Weighted clusters for the spin-1/2 ring-exchange model on the bilayer honeycomb lattice, J = (1, 1), K = 1

Spins 1/2 sit on the infinite bilayer honeycomb lattice. Its 2D cell has four sites (A1 to A4), and A2(−1,0) is A2 shifted by (−1,0) cells. Each cell's eight bonds form two symmetry classes:
class 1, J₁ = 1: A1–A2, A1–A2(−1,0), A1–A2(0,−1), A3–A4, A3–A4(1,0), A3–A4(0,1) (in a layer, making separate nets)
class 2, J₂ = 1: A1–A4, A2–A3 (rungs, making dimers)
H = Σ J Sᵢ·Sⱼ + K Σ R counts each bond once, with K = 1 and ħ = 1. Each cell has a term R on the rings A1–A2(−1,0)–A3(−1,0)–A4, A1–A2(0,−1)–A3(0,−1)–A4 and A1–A2–A3–A4. It is the cyclic permutation of the four spins plus its inverse. Bound the ground-state energy per site, e.

Bounds are rounded outwards (lower ones down, upper ones up). Unless stated otherwise, gaps and percentages come from the printed numbers.

Let c₁, c₂ be the means of ⟨S·S⟩ over each class and r that of ⟨R⟩ over the rings. Then e = 1.5 c₁ + 0.5 c₂ + 0.75 r. One bond has S·S = −3/4, 1/4 at total spin 0, 1, with levels −0.75, 0.25. R lies between −2 and 2. Term by term, e ≥ −2 × 0.75 − (3/4) × 2 = −3.0000.

Any state bounds e from above. These repeat a unit along the given cell vectors, perhaps with commuting or disjoint gates on top, so that interval arithmetic can evaluate them on the infinite lattice.
optimized unit | repeated by | e ≤
four unentangled spins | (1,0) (0,1) | −0.5 + 10⁻⁶
one 16-site cluster | (2,0) (0,2) | −1.1459
one 12-site cluster joined by three 4-site gates | (1,1) (1,−2) | −1.2510

For Anderson's cluster bound, spread one cell's total couplings, 6 for c₁, 2 for c₂ and 3 for r, over the matching terms in a cluster, to make an operator W. Averaged over its symmetry copies, ⟨W⟩ = 4e in the ground state, so e ≥ λ/4 for its lowest eigenvalue λ. The weights can be tuned, and other terms added with weights that cancel over equivalent places, since neither changes that average. These are six of 34 clusters tried with tuned weights, each the best trade-off of bound and simplicity in its size range, except V, picked as a weaker contrast:
I, A1 with three of its four neighbours and two further sites: A1, A4, A2(−1,0), A2(0,−1), A3(−1,0), A3(0,−1)
II, a class-2 bond with its six neighbours: A1, A4, A2, A3, A2(−1,0), A2(0,−1), A3(−1,0), A3(0,−1)
III, a square with six of its eight neighbours: A1, A2, A3, A4, A1(1,0), A1(0,1), A4(1,0), A4(0,1), A2(−1,0), A2(0,−1)
IV, a square with its eight neighbours: A1, A2, A3, A4, A1(1,0), A1(0,1), A2(−1,0), A2(0,−1), A3(−1,0), A3(0,−1), A4(1,0), A4(0,1)
V, a class-1 hexagon with six of its twelve neighbours: A1, A2, A1(1,0), A2(1,−1), A1(1,−1), A2(0,−1), A3, A4, A3(0,−1), A4(1,0), A3(1,−1), A4(1,−1)
VI, a square with its eight neighbours and four further sites: A1, A2, A3, A4, A1(1,0), A1(0,1), A4(1,0), A4(0,1), A2(−1,0), A2(0,−1), A3(−1,0), A3(0,−1), A1(1,−1), A1(−1,1), A4(1,−1), A4(−1,1)

The table has certified lower bounds on e, with the number of free weights in brackets. The gap is from a row's best bound to the best trial state's energy, relative to 1.4385, that state's depth below the infinite-temperature energy 0.1875.
cluster | sites | bonds by class | equal weights | tuned weights | added pair terms | added four-site terms | gap | seconds
I | 6 | 4+3 | −1.8559 | −1.8548 (1) | none free | none free | 42% | 0.1
II | 8 | 6+4 | −1.6510 | −1.5667 (1) | none free | none free | 22% | 0.2
III | 10 | 8+4 | −1.6300 | −1.5639 (7) | −1.5085 (19) | −1.3978 (177) | 10% | 5
IV | 12 | 10+6 | −1.5606 | −1.4645 (3) | −1.4303 (6) | −1.3774 (44) | 8.8% | 2
V | 12 | 12+6 | −1.5711 | none free | none free | none free | 22% | 0.1
VI | 16 | 14+8 | −1.5290 | −1.4195 (10) | −1.3987 (27) | not run | 10% | 32
On IV, tuned weights close 31% of the gap from −1.5606, added pair terms 11% and added four-site terms 17%. The 10 sites of III beat the 12 of V by 0.1733.

Number the sites of VI from 1 to 16. Each row's terms share its weight evenly.
for | terms | equal weight | mean in a ground state of that W | tuned weight
c₁ | 1–2, 3–4 | 6/7 | −0.092 | 1.34
c₁ | 1–9, 1–10, 4–11, 4–12 | 12/7 | −0.167 | 1.98
c₁ | 2–5, 2–6, 3–7, 3–8 | 12/7 | −0.198 | 1.45
c₁ | 9–14, 10–13, 11–16, 12–15 | 12/7 | −0.214 | 1.23
c₂ | 1–4 | 0.25 | −0.095 | 0.72
c₂ | 2–3 | 0.25 | −0.153 | 0.54
c₂ | 5–7, 6–8 | 0.5 | −0.117 | 0.15
c₂ | 9–11, 10–12 | 0.5 | −0.181 | 0.41
c₂ | 13–15, 14–16 | 0.5 | −0.189 | 0.18
r | 1–2–3–4 | 3/7 | −0.826 | 0.99
r | 1–9–11–4, 1–10–12–4 | 6/7 | −1.400 | 1.23
r | 5–2–3–7, 6–2–3–8 | 6/7 | −1.830 | 0.52
r | 13–10–12–15, 14–9–11–16 | 6/7 | −1.886 | 0.26
Equal weights let r be −1.886 on 13–10–12–15 but −0.826 on the equivalent 1–2–3–4. Tuning gives these two terms the weights 0.13 and 0.99, and both means become −1.503 in a mixture of the tuned W's lowest states. For total Sᶻ = 0, 1, 2, 3, 4, W's lowest levels are −5.6779, −5.6779, −5.6224, −5.5385, −5.1481, and no other sector goes below the least of them. With these rounded weights, interval Cholesky factorization proves W ≥ −5.6780, so e ≥ −1.4195.

That optimum still tells apart operators that the lattice makes equivalent. Added terms equalize the sets (a), (b) and (c) in turn, each the best of up to four tried, using 13 of the 17 further free weights.
set | added terms | mean just before its turn | weight
(a) | S·S on 1–7, 1–8, 4–5, 4–6 | −0.019 | 0.217
(a) | S·S on 1–15, 1–16, 4–13, 4–14 | −0.030 | 0.801
(a) | S·S on 2–11, 2–12, 3–9, 3–10 | −0.036 | −0.42
(a) | S·S on 5–8, 6–7 | −0.118 | −0.485
(a) | S·S on 5–15, 6–16, 7–13, 8–14 | −0.023 | 0.351
(a) | S·S on 9–12, 10–11 | −0.078 | −0.464
(b) | S·S on 1–5, 1–6, 4–7, 4–8 | −0.001 | 0.335
(b) | S·S on 1–13, 1–14, 4–15, 4–16 | 0.004 | 0.545
(b) | S·S on 2–9, 2–10, 3–11, 3–12 | −0.022 | −0.34
(b) | S·S on 5–6, 7–8 | −0.131 | −0.24
(b) | S·S on 5–13, 6–14, 7–15, 8–16 | 0.005 | 0.055
(b) | S·S on 9–10, 11–12 | −0.070 | −0.355
(c) | S·S on 1–3, 2–4 | −0.039 | 0.024
(c) | S·S on 1–11, 1–12, 4–9, 4–10 | −0.043 | 0.096
(c) | S·S on 2–7, 2–8, 3–5, 3–6 | −0.048 | −0.204
(c) | S·S on 9–16, 10–15, 11–14, 12–13 | −0.025 | 0.084
The 13 earlier weights are now 1.084, 2.285, 1.877, 0.754, 0.867, 0.492, 0.224, 0.253, 0.164, 0.964, 1.212, 0.687, 0.137. With this rounding, W ≥ −5.5956, so e ≥ −1.3989, a gain of 0.0206. With unrounded weights, the three steps bring 56%, 42% and 2% of the gain. The table's −1.3987 comes from a separate certificate, with all 27 free weights tuned to seven decimals.

The best lower bound is the table's entry for IV with added four-site terms, whose certificate isn't printed. So −1.3774 ≤ e ≤ −1.2510, which is 0.7510 to 0.8774 below the unentangled state's −0.5. Diagonalizing 20 sites with periods (2,−3) (1,1) gives an uncertified −1.3180.
uncertified mean | optimum of cluster IV | best trial state | difference × coefficient in e
c₁ | −0.1238 | −0.0770 | 0.0702
c₂ | −0.2059 | −0.2125 | −0.0033
r | −1.4517 | −1.3723 | 0.0596
The last column adds up to 0.1265, which differs from cluster IV's gap of 0.1264 owing to rounding.

Retuning cluster IV, without added terms, at other values of K gives these bounds, beside its uncertified means:
K | e ≥ | c₁ | c₂ | r
0.25 | −0.7344 | −0.35 | −0.23 | −0.53
0.5 | −0.9007 | −0.22 | −0.18 | −1.28
0.75 | −1.1762 | −0.15 | −0.19 | −1.52
1.25 | −1.7572 | −0.13 | −0.19 | −1.57
1.5 | −2.0521 | −0.12 | −0.20 | −1.58
2 | −2.6454 | −0.11 | −0.20 | −1.59
Used as a trial state at another K, the original ground state has energy e + (0.75 r)(K − 1), which can't be below that row's bound. Since e ≤ −1.2510, K = 2 gives r ≥ (−2.6454 + 1.2510)/0.75 ≥ −1.860 and K = 0.5 gives r ≤ (−0.9007 + 1.2510)/(−0.375) ≤ −0.934.